Enclosing the natural occupation numbers of RbF

RbF has a bond of 2.35 Å, with z pointing from Rb to F. Ĥ is the Coulomb Hamiltonian of 8 electrons (10 more are frozen) in 7 orbitals: 4σ² 5σ² 2π⁴ of Hartree–Fock (RHF) in def2-TZVP (whose core potential replaces a further 28 electrons, not counted in the labels), and the span of their 3 most occupied MP2 natural virtuals. Its rounded integrals define a finite-basis problem, not the continuum one. Energies are in mEh, with totals counted from E(RHF) = −123.319 Eh. The Fock levels are 4σ −778, 5σ −402, 2π −400, 3π 1210 and 6σ 1315. Percentages are uncertified weights of vectors in excitations i → a of the RHF determinant (only the largest are listed).

ψ is the lowest of 142 ¹A₁ states (in C₂v), and n₁ ≥ … ≥ n₇ are the eigenvalues of its spin-summed one-electron density matrix. Given sharp floors L under its energy and β under the next level, bound them from the energies E and occupations of trial states φ: the normalized Møller–Plesset wavefunctions through a given order. Bounds are rounded outwards. Widths are taken from the printed bounds; other table entries, intermediate steps and diagnostics use unrounded values.

As an exception, sums of occupations come from their rounded bounds. The margin (±) from Weyl's inequality is rounded up.

The second ¹A₁ level (98% 2π → 3π), rounded down, is β = 994. A verified Cholesky factorization of Ĥ − β plus a rank-one term proves that only ψ lies below it (this step needs the whole matrix, and is not timed below). A converged Temple bound gives L ≈ −99.113. By Eckart, the angle between φ and ψ has sin²θ ≤ (E − L)/(β − L). Half of any orbital's occupation is a probability, sin²α, and no measurement separates two states by more than their angle, so α moves by at most θ. By min–max this holds for each n_k.

Order 1 lies 5.2117 above L, so θ ≤ arcsin √(5.2117/1093.113) ≈ 0.06911. Its n₅ = 0.0204 has α = 0.1012, so ψ's lies between 2 sin²(0.1012 − θ) and 2 sin²(0.1012 + θ), in [0.002, 0.058]. Its n₄ = 1.9796 has α = 1.4696, so ψ's lies between 2 sin²(1.4696 − θ) and 2 sin²(1.4696 + θ), in [1.942, 1.998]. Weyl's inequality with the trace distance gives only n₅ = 0.0204 ± 0.139, which does not even prove it positive. The last column divides by the uncertified true n₅ = 0.0206.
φ | dimension | ms to find φ | E − L | θ ≤ | true θ (uncertified) | n₄ of φ | of ψ | n₅ of φ | of ψ | width/n₅
RHF | 1 | <0.1 | 99.1 | 0.306 | 0.17 | 2 | [1.818, 2] | 0 | [0, 0.182] | 8.8
order 1 | 30 | 0.2 | 5.21 | 0.0692 | 0.033 | 1.9796 | [1.942, 1.998] | 0.0204 | [0.002, 0.058] | 2.7
order 2 | 121 | 0.2 | 0.346 | 0.0178 | 0.0099 | 1.9804 | [1.972, 1.987] | 0.0196 | [0.013, 0.028] | 0.73
order 3 | 142 | 0.3 | 0.0358 | 0.00573 | 0.0034 | 1.9796 | [1.9772, 1.9819] | 0.0204 | [0.0181, 0.0228] | 0.23
order 4 | 142 | 0.3 | 0.00321 | 0.00172 | 0.0010 | 1.9795 | [1.9788, 1.9802] | 0.0205 | [0.0198, 0.0213] | 0.073

With order 4's θ ≤ 0.00172:
occupation | φ's natural orbital | in φ | α | in ψ
n₁ | 99% 4σ | 2.0000 | 1.5673 | [1.999946, 1.999994]
n₂ | 99% 5σ | 1.9810 | 1.4733 | [1.9803, 1.9817]
n₃, n₄ | 100% 2π | 1.9795 | 1.4694 | [1.9788, 1.9802]
n₅, n₆ | 100% 3π | 0.0205 | 0.1015 | [0.0198, 0.0213]
n₇ | 100% 6σ | 0.0189 | 0.0975 | [0.0182, 0.0197]

The weak occupations, from n₅ on, add up to [0.0578, 0.0623], while 8 less the others gives [0.0579, 0.0622]. No occupation is proved to lie between 0.02 and 1.98, a common rule for choosing active orbitals, and n₃, n₄, n₅ and n₆ remain undecided. Lowering L by 0.1 would widen n₅ to [0.0167, 0.0247], by 1 to [0.010, 0.035] and by 10 to [0, 0.077].

Varying Rb–F, with new orbitals, order 4 gives:
Rb–F | E − L | β − L | θ ≤ | n₄ of φ | of ψ | n₅ of φ | of ψ
2.00 Å | 0.00253 | 1113 | 0.00151 | 1.9803 (2π) | [1.9797, 1.9810] | 0.0197 (3π) | [0.0190, 0.0203]
2.35 Å | 0.00321 | 1093 | 0.00172 | 1.9795 (2π) | [1.9788, 1.9802] | 0.0205 (3π) | [0.0198, 0.0213]
2.70 Å | 0.00418 | 1092 | 0.00196 | 1.9792 (2π) | [1.9783, 1.9800] | 0.0208 (3π) | [0.0200, 0.0217]
3.20 Å | 0.00515 | 1040 | 0.00223 | 1.9778 (5σ) | [1.9768, 1.9788] | 0.0222 (6σ) | [0.0212, 0.0232]
3.80 Å | 0.00496 | 1022 | 0.00221 | 1.9773 (5σ) | [1.9763, 1.9783] | 0.0227 (6σ) | [0.0217, 0.0237]